A moment bootstrap for the t–J model on the tetragonal lattice at n = 4/5

Spin-½ electrons move on an infinite three-dimensional lattice, and the operators c are projected so that no site is doubly occupied. The bond vectors, in the lattice basis, are of two types:
  α (in the layers): (1,0,0), (0,1,0), with t = 1, J = 0.5
  β (between layers): (0,0,1), with t = 0.7, J = 0.24
Each site has six bonds.

  H = Σ_bonds [−t T_ij + J(S_i·S_j − (1/4) n_i n_j)],

with T_ij = Σ_σ (c†_iσ c_jσ + h.c.), n_i = n_i↑ + n_i↓ and S_i the spin at i. There are n = 4/5 electrons per site, and e is the ground-state energy per site. Which families of operators raise the lower bound on e most?

Bounds on e are rounded outwards (lower ones down, upper ones up), and a tiny safety margin can shift even round values. Gaps and percentages come from the rounded bounds.

For any operators O_a, the matrix ⟨O_a† O_b⟩ is positive semidefinite. The expectation values (moments) of a ground state averaged over the symmetries of H obey this. So the least energy of all symmetric moments that do, and that have the given density, is a lower bound, which a sum of squares certifies. Sites are named by position, so 100 is the site at (1,0,0). The equation of motion
  [c↑(111), H] = −[c↑(011) + c↑(101) + c↑(121) + c↑(211)] − 0.7 [c↑(110) + c↑(112)] − 0.125 [n(011) + n(101) + n(121) + n(211)] c↑(111) + 0.25([S(011) + S(101) + S(121) + S(211)]·σ c(111))↑ + 0.5 n(111) [c↑(011) + c↑(101) + c↑(121) + c↑(211)] − (S(111)·σ [c(011) + c(101) + c(121) + c(211)])↑ − 0.06 [n(110) + n(112)] c↑(111) + 0.12([S(110) + S(112)]·σ c(111))↑ + 0.35 n(111) [c↑(110) + c↑(112)] − 0.7(S(111)·σ [c(110) + c(112)])↑
suggests which O to try, with σ the Pauli matrices.

Positive density matrices on single bonds, kept throughout, give e ≥ −1.8241. At that optimum the amplitudes g = ⟨c†_i↑ c_j↑⟩ around a site have Σg² = 6 × 0.100² ≈ 0.060, within Pauli's limit ⟨n↑⟩(1 − ⟨n↑⟩) = 0.400 × 0.600 ≈ 0.240. Operators are taken from windows: those of radius 0 to 3, counted in bonds, around the sites 000 010 hold 2, 12, 38 and 88 sites. Taking as O every c_i and c†_i in the largest window gives −1.7914. That optimum has Σg² = 4 × 0.100² + 2 × 0.086² ≈ 0.055. The site is empty, spin up or spin down with probabilities 0.200, 0.400 and 0.400, and Cauchy–Schwarz limits Σg² to 0.200 × 0.400 ≈ 0.080. With windows of radius 0, 1, 2 and 3 this bound is −1.8241, −1.8241, −1.8155 and −1.7914.

Upper bounds come from trial states. Uncorrelated sites, filled at random, have energy −0.1984. A Fermi sea with one fixed spin direction on each site in a tripled cell (a net spin of 0.14 per site, densities that differ by up to 0.25 on equivalent sites) gives e ≤ −0.6643. Separate rods holding 2/3 of the bonds, in matrix-product states of bond dimension 120, give e ≤ −0.8248. A gap is the distance from a lower bound to −0.8248, relative to the energy −0.1984 + 0.8248 = 0.6264 gained over the uncorrelated sites.

Each round now tries every remaining family and keeps the best. One-site operators fill the window of radius 2, and the others that of radius 1, which has 15 bonds. Here a pair i, j is a bond; a triple i, j, k is any three connected sites; l is two bonds from i; ñ_i = n_i − 2/3. Adjoints and all spin components are included. The 5-site ρ is the density matrix of the sites 000 001 010 100 110. Trials above a size limit were skipped. Each entry is the rise of the rounded lower bound, in percent of the distance 0.9666 from −1.7914 to the upper bound, and 0 stands for anything under 0.05.
family | new moments at first | round 1 | round 2 | round 3
{n_i, S_i, c†_i c_j} | 185 | 21.4 | 0 | 0.4
c_i c_j | 38 | 0 | 0.2 | 0
ñ_i c_j | 157 | 10.3 | 0.6 | 1.2
S_i c_j | 202 | 61.7 | kept | kept
S_i S_j | 49 | 21.6 | 0 | 0
ñ_i ñ_j c_k | 1199 | 2.0 | not tried | not tried
c_i c_j c_k | 566 | 0 | 0 | 0.1
c†_i c_l | 194 | 0 | 0 | 0
ñ_i c_l | 396 | 0 | 0.1 | not tried
S_i c_l | 557 | 0.4 | 5.7 | kept
5-site ρ | 294 | 46.3 | 1.6 | 0.5
Once S_i c_j is in, the gain from S_i c_l grows from 0.4% to 5.7%. Most of what 5-site ρ offered in round 1 is also supplied by S_i c_j. Most of what S_i S_j offered in round 1 is also supplied by S_i c_j.

In the ladder each row adds to those above it. The last columns are some uncertified means at one optimum. Sums and limits use their unrounded values.
added | moments | largest matrix | seconds for this solve alone | lower bound | gap | T_ij on α | S_i·S_j on α | n_i n_j on α | T_ij on β | S_i·S_j on β | Σg² | its Cauchy–Schwarz limit
bonds only | 7 | 2 | <0.1 | −1.8241 | 160% | 0.400 | −0.450 | 0.600 | 0.400 | −0.450 | 0.060 | 0.080
c_i | 73 | 88 | 0.2 | −1.7914 | 154% | 0.400 | −0.450 | 0.600 | 0.344 | −0.471 | 0.055 | 0.080
S_i c_j | 275 | 118 | 0.7 | −1.1953 | 59% | 0.275 | −0.239 | 0.625 | 0.244 | −0.177 | 0.026 | 0.080
S_i c_l | 992 | 178 | 5 | −1.1398 | 50% | 0.275 | −0.194 | 0.641 | 0.256 | −0.071 | 0.027 | 0.080
ñ_i c_j | 1309 | 208 | 9 | −1.1284 | 48% | 0.276 | −0.188 | 0.624 | 0.256 | −0.071 | 0.027 | 0.080
A spin with six neighbours has Σ_j S_i·S_j ≥ −2. In the row 'c_i', a site holds a spin with probability 0.800, which allows −1.600, yet the sum is −2.742. The later rows respect this to 0.01.

From the bound −1.1284 after round 3, leaving out S_i c_j costs 0.5610; c_i costs 0.2982; S_i c_l costs 0.0609; ñ_i c_j costs 0.0114.

The gap 0.3036 of the best bound splits among the terms of H by the difference of their uncertified means:
term | coefficient per site | mean in the bound | in the best trial state | part of the gap
T_ij on α bonds | −2 | 0.2755 | 0.1913 | 0.168
S_i·S_j on α bonds | 1 | −0.1878 | −0.1543 | 0.034
n_i n_j on α bonds | −0.25 | 0.6236 | 0.6316 | −0.002
T_ij on β bonds | −0.7 | 0.2557 | 0.1335 | 0.086
S_i·S_j on β bonds | 0.24 | −0.0710 | 0.0048 | 0.018
n_i n_j on β bonds | −0.06 | 0.6262 | 0.6282 | −0.0001

Result: −1.1284 ≤ e ≤ −0.8248, a gap of 48%. The best mean-field energy found, −0.6643, is too high by 0.1605 to 0.4641.